Ground state of 16 particles with the Yukawa repulsion exp(−2r)/r on a prolate spheroid

16 identical classical particles lie on the spheroid ρ² + (z/2)² = 1 (ρ is the distance from the z axis). Each of the 120 pairs adds v = exp(−2r)/r, with r the straight-line distance. Enclose the lowest energy E₀ over all configurations.

Bounds are rounded outwards (lower ones down, upper ones up). Gaps come from the printed bounds, and shares of the gap are rounded so that they add up.

The tangent in r² at r = 2.92 gives v ≥ 0.0044031 − 0.00039958r² (rounded outwards). All points lie in a ball of squared radius 4, so Σ_pairs r² ≤ 1024, and E₀ ≥ 0.11. A regular 16-gon at ρ = 1 has the distances 0.39, 0.765, 1.111, 1.414, 1.663, 1.848, 1.962, 2. Unrounded, they give v = 1.174, 0.2827, 0.09752, 0.04179, 0.02161, 0.01344, 0.01008, 0.009158, so E₀ ≤ 26.4.

The best of 600 numerical descents (point group C2), with its particles grouped by place on the meridian, and with distances and energies from the unrounded positions:
particles | ρ | z | azimuths φ (°) | nearest r | Σv within
1 | 0.182 | 1.967 | 214 | 1.019 | 0
2 | 0.7 to 0.77 | 1.27 to 1.42 | 0 95 | 1.02 to 1.1 | 0.0998
2 | 0.869 | 0.98 to 1 | 176 257 | 1.1 to 1.13 | 0.0931
2 | 0.97 to 0.99 | 0.33 to 0.48 | 49 324 | 1.1 to 1.15 | 0.0524
2 | 0.999 | −0.08 to 0.08 | 121 204 | 1.16 | 0.0523
2 | 0.97 to 0.99 | −0.48 to −0.33 | 0 275 | 1.1 to 1.15 | 0.0524
2 | 0.869 | −1 to −0.98 | 68 149 | 1.1 to 1.13 | 0.0931
2 | 0.7 to 0.77 | −1.42 to −1.27 | 230 325 | 1.02 to 1.1 | 0.0998
1 | 0.182 | −1.967 | 111 | 1.019 | 0
Pairs between rows add 3.3032. The total, verified and rounded up, gives E₀ ≤ 3.847.

Let K(x, x′) = Σ_m K_m(s, s′) cos m(φ − φ′), s being the place on the meridian. If each K_m is a positive semidefinite form in a few functions of s, then Σ_ij K, with i = j included, is a sum of squares. Subtracting it and sharing the one-body terms among the pairs gives E₀ ≥ 120 min [v − 2K(x, x′) + W(x) + W(x′)] with W = −K(x, x)/15. With functions adapted to the trial configuration above, a semidefinite program picks K at sampled positions, and the minimum is then bounded rigorously on small cells that cover all positions. Its dual, the relaxed optimum, is a pair distribution that no configuration need have. The table gives its (uncertified) particle count and mean z in zones cut midway between the rows above. Gaps are relative to 16a|v′(a)| = 5.16, with a = 1.10 the median nearest distance.
functions for m = 0, 1, … | relaxed optimum | lower bound | gap | seconds
5 2 1 | 0.63 at 1.86, 3.06 at 1.5, 0.22 at 0.88, 2.14 at 0.26, 4.98 at −0.03, 1.27 at −0.44, 0.02 at −0.88, 3.05 at −1.51, 0.63 at −1.88 | 2.15 | 33% | 3.9
6 4 2 1 | 0.95 at 1.99, 2.39 at 1.36, 1.21 at 0.99, 2.28 at 0.39, 2.42 at −0.01, 2.09 at −0.38, 1.22 at −0.95, 2.5 at −1.35, 0.94 at −1.99 | 3.142 | 14% | 4.5
9 6 5 3 1 | 0.98 at 1.98, 2.3 at 1.27, 1.72 at 1.02, 1.05 at 0.49, 3.95 at −0.01, 1.01 at −0.5, 1.48 at −1.01, 2.52 at −1.26, 0.99 at −1.98 | 3.743 | 2.0% | 5.0
12 9 8 7 5 3 1 | 0.92 at 1.98, 2.46 at 1.31, 1.51 at 1, 1.69 at 0.45, 2.94 at −0.01, 1.54 at −0.46, 1.58 at −0.99, 2.43 at −1.31, 0.93 at −1.98 | 3.797 | 0.97% | 7.9
13 12 12 11 9 8 6 4 2 1 | 1 at 1.96, 2.19 at 1.31, 1.73 at 0.99, 1.71 at 0.45, 2.79 at ≈0, 1.65 at −0.45, 1.67 at −0.98, 2.26 at −1.31, 1 at −1.97 | 3.807 | 0.78% | 19

Of the best kernel's gap of 0.040 (with shares from unrounded values), 35% is the trial's Σ_ij K, led by m = 3 (12%), m = 1 (8%) and m = 2 (7%). Passing from sampled positions to whole cells loses 20%, and the rest is pairs above the minimum.

The number n of particles with |z| < 2 cos(5π/16) ≈ 1.111 is 10 in the trial and 9.30 in the best kernel's relaxed optimum. Adding up the table's zones by their means would give 9.55, but the cut runs through a zone. Once n is fixed, pairs with two, one or no particles there can have separate minima. For n = 10 a new kernel gives 45 × 0.03173 + 60 × 0.031732 + 15 × 0.031729 ≥ 3.807. One more kernel is made for n = 0 to 9 together and one for n = 11 to 16 together (37 s in all), and each n takes the best bound from any kernel, the earlier ones included:
n | E, at least
0 to 2 | 3.809
3 to 7 | 3.808
8 to 11 | 3.807
12 | 3.808
13 to 14 | 3.809
15 to 16 | 3.810
No value of n is ruled out. In all, 3.807 ≤ E₀ ≤ 3.847, a gap of 0.78% against the tangent's 72%.